Bounds on BLiH⁷⁺ (line with spacings R and 3R/2, R = 0.8 bohr) carried over from other molecules

Two electrons move in the continuum around fixed nuclei: B, H and Li lie on a line in that order, with spacings R and 3R/2, where R = 0.8. In atomic units Ĥ = h₁ + h₂ + 1/r₁₂, with h = −∇²/2 − 5/r_B − 1/r_H − 3/r_Li. Energies omit the nuclear repulsion, 5/0.8 + 3/1.2 + 15/2 = 16.25. The point group is C∞v, of whose rotations about the z axis only multiples of 45° are used to sort the states. How well do certified results for other charges and sizes bound the energy E of its lowest singlet and triplet, with no new integral?

Bounds are rounded outwards (lower ones down, upper ones up), with L/κ and its weighted sum rounded down and the cost of missing charge up. Percentages come from the printed numbers.

Let another molecule have the certified lower bound L, and fit on some of these centres when enlarged κ times. Scaling gives κT − ΣZ/r + 1/r₁₂ ≥ L/κ with its charges Z, where T is the kinetic energy. From a library of solved molecules of comparable charge and size, a linear program picks some, with weights w that use no more repulsion than Ĥ has (Σw ≤ 1), and leave a share t = 1 − Σwκ ≥ 0 of T. If charges totalling z are missing once w is rounded down, they and tT are bounded like a hydrogenic atom, which costs z²/t for singlets and 5z²/(8t) for triplets. Then E is at least Σ wL/κ less that cost. Each row names a molecule, its charges and the centres that it is put on, and κ is the first two centres' distance here over that in the molecule (rounded up if irrational).

singlets of diatomics | L | κ | Z at B | Z at H | Z at Li | L/κ | w
BeLi⁵⁺ (4, 3) on B, Li | −16.063 | 2/2.5 = 0.8 | 4 | 0 | 3 | −20.079 | 9/13
CB⁹⁺ (6, 5) on B, H | −51.191 | 0.8/0.6 = 4/3 | 6 | 5 | 0 | −38.394 | 1/26
C₂¹⁰⁺ (6, 6) on B, Li | −43.354 | 2/1.5 = 4/3 | 6 | 0 | 6 | −32.516 | 1/52
N₂¹²⁺ (7, 7) on B, Li | −57.682 | 2/1.5 = 4/3 | 7 | 0 | 7 | −43.262 | 3/26
OC¹²⁺ (8, 6) on B, H | −84.816 | 0.8/0.5 = 1.6 | 8 | 6 | 0 | −53.010 | 7/52
weighted sum |  | 1 | 5 | 1 | 3 | −28.1306 | 1

No charge is missing, so E ≥ −28.1306.

singlets of up to three centres | L | κ | Z at B | Z at H | Z at Li | L/κ | w
BeLiH⁶⁺ (4, 1, 3) on B, H, Li | −18.119 | 0.8/1 = 0.8 | 4 | 1 | 3 | −22.649 | 0.6
BHe₂⁷⁺ (5, 2, 2) on B, H, Li | −29.194 | 0.8/0.8 = 1 | 5 | 2 | 2 | −29.194 | 0.2
OBe¹⁰⁺ (8, 4) on B, Li | −65.566 | 2/1.25 = 1.6 | 8 | 0 | 4 | −40.979 | 0.2
weighted sum |  | 1 | 5 | 1 | 3 | −27.6240 | 1

No charge is missing, so E ≥ −27.6240. From above, the library's best singlet trial function for this shape, that of BeHeH⁵⁺ (4, 1, 2) on B, H, Li, with κ = 0.8, has T ≤ 13.560, 1/r₁₂ ≤ 2.175 and Σ1/r ≥ 7.330 at B, 2.086 at H and 0.813 at Li, so E ≤ 13.560/0.8² + (2.175 − 5·7.330 − 2.086 − 3·0.813)/0.8 ≤ −27.562.

triplets of diatomics | L | κ | Z at B | Z at H | Z at Li | L/κ | w
BeLi⁵⁺ (4, 3) on B, Li | −14.909 | 2/2.5 = 0.8 | 4 | 0 | 3 | −18.637 | 0.471
BLi⁶⁺ (5, 3) on B, Li | −19.815 | 2/2.5 = 0.8 | 5 | 0 | 3 | −24.769 | 0.242
C₂¹⁰⁺ (6, 6) on B, Li | −43.352 | 2/1.5 = 4/3 | 6 | 0 | 6 | −32.514 | 0.128
N₂¹²⁺ (7, 7) on B, H | −73.831 | 0.8/0.5 = 1.6 | 7 | 7 | 0 | −46.145 | 0.142
FC¹³⁺ (9, 6) on B, Li | −72.637 | 2/1 = 2 | 9 | 0 | 6 | −36.319 | 0.014
weighted sum |  | 1868/1875 | 4.982 | 0.994 | 2.991 | −25.9950 | 0.997

With z = 0.018 + 0.006 + 0.009 and t = 7/1875, E ≥ −25.9950 − 0.1824 = −26.1774.

triplets of up to three centres | L | κ | Z at B | Z at H | Z at Li | L/κ | w
BeHeH⁵⁺ (4, 1, 2) on B, H, Li | −13.923 | 0.8/1 = 0.8 | 4 | 1 | 2 | −17.404 | 1/6
BeLiH⁶⁺ (4, 1, 3) on B, H, Li | −16.616 | 0.8/1 = 0.8 | 4 | 1 | 3 | −20.770 | 0.5
BeHe₂⁶⁺ (4, 2, 2) on B, H, Li | −16.608 | 0.8/1 = 0.8 | 4 | 2 | 2 | −20.760 | 1/6
NeB¹³⁺ (10, 5) on B, Li | −76.907 | 2/1 = 2 | 10 | 0 | 5 | −38.454 | 1/6
weighted sum |  | 1 | 5 | 1 | 3 | −23.1547 | 1

No charge is missing, so E ≥ −23.1547. From above, the library's best triplet trial function for this shape, that of LiHeH⁴⁺ (3, 1, 2) on B, H, Li, with κ = 0.64, has T ≤ 6.327, 1/r₁₂ ≤ 0.364 and Σ1/r ≥ 3.346 at B, 1.483 at H and 2.177 at Li, so E ≤ 6.327/0.64² + (0.364 − 5·3.346 − 1.483 − 3·2.177)/0.64 ≤ −22.646.

Solving this system directly shows the losses. In brackets is each bound's distance from the direct upper bound, relative to the ionization energy (the ion's ground energy, from a separate trial function, less this level's upper bound: −15.270 + 27.584 = 12.314 for ¹Σ⁺, −15.270 + 22.727 = 7.457 for ³Σ⁺):

spin | direct enclosure | direct, without electron repulsion | carried lower bounds | carried upper bound
singlet | [−27.5844211, −27.5843750] | −30.556 (24%) | −28.1306 (4.4%), −27.6240 (0.32%) | −27.562 (0.18%)
triplet | [−22.727518, −22.727365] | −23.328 (8.1%) | −26.1774 (46%), −23.1547 (5.7%) | −22.646 (1.1%)

The carried bounds alone put the triplet at least 4.4073 above the singlet.